A two-dimensional donor in a disc with a magnetic field and a flux line: hypervirial bounds

In effective atomic units, H = ½(−i∇ + A)² − 1/r acts in the 2D continuum region r < 2, with ψ = 0 at r = 2. The vector potential A_φ = r + 0.5/r describes a uniform field B = 2 and a line of 0.5 flux quanta at the centre. States go as e^(imφ). The wave function is regular at r = 0. Use moments of the density to locate E, the second level with m = −1, and its force on the wall at r = R = 2, meaning −∂E/∂R at fixed potential. Levels are counted within that sector.

Bounds, including intermediate ones, are rounded outwards (lower ones down, upper ones up). Gaps come from the printed numbers.

Here ½(m/r + A_φ)² = 0.125/r² − 0.5 + ½r², so the kinetic energy has angular momentum 1/2. With r = 2x and e = 8E, u = √r × (radial function) obeys −u″ + Qu = eu, where Q = −4/x − 4 + 16x². Let ∫u² dx = 1 and w = u′(1)². For g(0) = 0, the commutator with g∂ + ∂g gives ⟨Dg⟩ = g(1)w, where Dg = ½g‴ + 2(e − Q)g′ − Q′g. So
  g = x: w = 2e + 4⟨1/x⟩ + 8 − 64⟨x²⟩
  g = x²: w = 4e⟨x⟩ + 12 + 16⟨x⟩ − 96⟨x³⟩
  g = x³: w = 6e⟨x²⟩ + 3 + 20⟨x⟩ + 24⟨x²⟩ − 128⟨x⁴⟩
  g = x⁴: w = 8e⟨x³⟩ + 12⟨x⟩ + 28⟨x²⟩ + 32⟨x³⟩ − 160⟨x⁵⟩
  g = x⁵: w = 10e⟨x⁴⟩ + 30⟨x²⟩ + 36⟨x³⟩ + 40⟨x⁴⟩ − 192⟨x⁶⟩
  g = x⁶: w = 12e⟨x⁵⟩ + 60⟨x³⟩ + 44⟨x⁴⟩ + 48⟨x⁵⟩ − 224⟨x⁷⟩
  g = x⁷: w = 14e⟨x⁶⟩ + 105⟨x⁴⟩ + 52⟨x⁵⟩ + 56⟨x⁶⟩ − 256⟨x⁸⟩
  g = x⁸: w = 16e⟨x⁷⟩ + 168⟨x⁵⟩ + 60⟨x⁶⟩ + 64⟨x⁷⟩ − 288⟨x⁹⟩
If Dg > 0 inside and g(1) ≤ 0, the two sides have opposite signs, so no level has that e. Dg is linear in e, so checking two energies excludes all between. The windows below are placed knowing the levels, from local-energy bounds.

g = −5x² + 31x³ − 71x⁴ + 78x⁵ − 42x⁶ + 9x⁷ has g(1) = 0 and
  x·Dg = e(−20x² + 186x³ − 568x⁴ + 780x⁵ − 504x⁶ + 126x⁷) + 33x − 312x² + 1096x³ − 1504x⁴ − 1751x⁵ + 9812x⁶ − 14472x⁷ + 9408x⁸ − 2304x⁹.
At e = 6 that is 33x − 432x² + 2212x³ − 4912x⁴ + 2929x⁵ + 6788x⁶ − 13716x⁷ + 9408x⁸ − 2304x⁹, which stays above 1.2x on 0 < x < 1, coming closest near x = 0.56.
At e = 12 that is 33x − 552x² + 3328x³ − 8320x⁴ + 7609x⁵ + 3764x⁶ − 12960x⁷ + 9408x⁸ − 2304x⁹, which stays above 0.27x on 0 < x < 1, coming closest near x = 0.73.
This excludes 6 ≤ e ≤ 12.

g = −136x² + 963x³ − 2521x⁴ + 3129x⁵ − 1873x⁶ + 438x⁷ has g(1) = 0 and
  x·Dg = e(−544x² + 5778x³ − 20168x⁴ + 31290x⁵ − 22476x⁶ + 6132x⁷) + 1257x − 13168x² + 46394x³ − 67352x⁴ − 34526x⁵ + 336232x⁶ − 576240x⁷ + 419552x⁸ − 112128x⁹.
At e = 15 that is 1257x − 21328x² + 133064x³ − 369872x⁴ + 434824x⁵ − 908x⁶ − 484260x⁷ + 419552x⁸ − 112128x⁹, which stays above 1.4x on 0 < x < 1, coming closest near x = 0.87.
At e = 17 that is 1257x − 22416x² + 144620x³ − 410208x⁴ + 497404x⁵ − 45860x⁶ − 471996x⁷ + 419552x⁸ − 112128x⁹, which stays above 0.51x on 0 < x < 1, coming closest near x = 0.64.
This excludes 15 ≤ e ≤ 17.

g = −6x² + 28x³ + 151x⁴ − 1372x⁵ + 4076x⁶ − 6240x⁷ + 5302x⁸ − 2382x⁹ + 443x¹⁰ has g(1) = 0 and
  x·Dg = e(−24x² + 168x³ + 1208x⁴ − 13720x⁵ + 48912x⁶ − 87360x⁷ + 84832x⁸ − 42876x⁹ + 8860x¹⁰) + 12x + 2276x² − 36260x³ + 200576x⁴ − 534320x⁵ + 737744x⁶ − 368160x⁷ − 576192x⁸ + 1459604x⁹ − 1491536x¹⁰ + 762240x¹¹ − 155936x¹².
At e = 42 that is 12x + 1268x² − 29204x³ + 251312x⁴ − 1110560x⁵ + 2792048x⁶ − 4037280x⁷ + 2986752x⁸ − 341188x⁹ − 1119416x¹⁰ + 762240x¹¹ − 155936x¹², which stays above 0.1x on 0 < x < 1, coming closest near x = 0.73.
At e = 44 that is 12x + 1220x² − 28868x³ + 253728x⁴ − 1138000x⁵ + 2889872x⁶ − 4212000x⁷ + 3156416x⁸ − 426940x⁹ − 1101696x¹⁰ + 762240x¹¹ − 155936x¹², which stays above 0.12x on 0 < x < 1, coming closest near x = 0.48.
This excludes 42 ≤ e ≤ 44.

Local-energy bounds show that the second level is the only one between e = 17 and 42, with the next Δ ≈ 48.0 higher. For each degree of g, linear programs extend chains of excluded windows inwards from those two values until the steps become small, each aimed part of the way to the known level and checked exactly. On what is left, any g with g(1) = 1 puts w between the extremes of Dg.
degree | new windows | e ≥ | e ≤ | gap/Δ | w ≥ | w ≤ | seconds
4 | 0 | 17 | 42 | 0.52 | – | – | 0.05
6 | 0 | 17 | 42 | 0.52 | – | – | 0.07
8 | 4 | 24 | 42 | 0.38 | 49 | 86 | 0.2
10 | 7 | 26.6 | 34.9 | 0.17 | 52 | 71 | 0.3
12 | 16 | 27.7 | 30.0 | 0.048 | 54.8 | 59.7 | 0.7
14 | 13 | 27.8 | 29.0 | 0.025 | 55.0 | 57.6 | 0.7
16 | 12 | 27.85 | 28.59 | 0.015 | 55.0 | 56.7 | 0.9
The best of these give 3.481 ≤ E ≤ 3.574, and the force w/(2R³) = w/16 lies between 3.43 and 3.55.

The eigenfunction has e ≈ 27.99, ⟨1/x⟩ ≈ 3.235, ⟨x⟩ ≈ 0.5183 and ⟨x²⟩ ≈ 0.3368 (uncertified), so the first relation reads w ≈ 55.98 + 12.94 + 8.00 − 21.56 ≈ 55.4.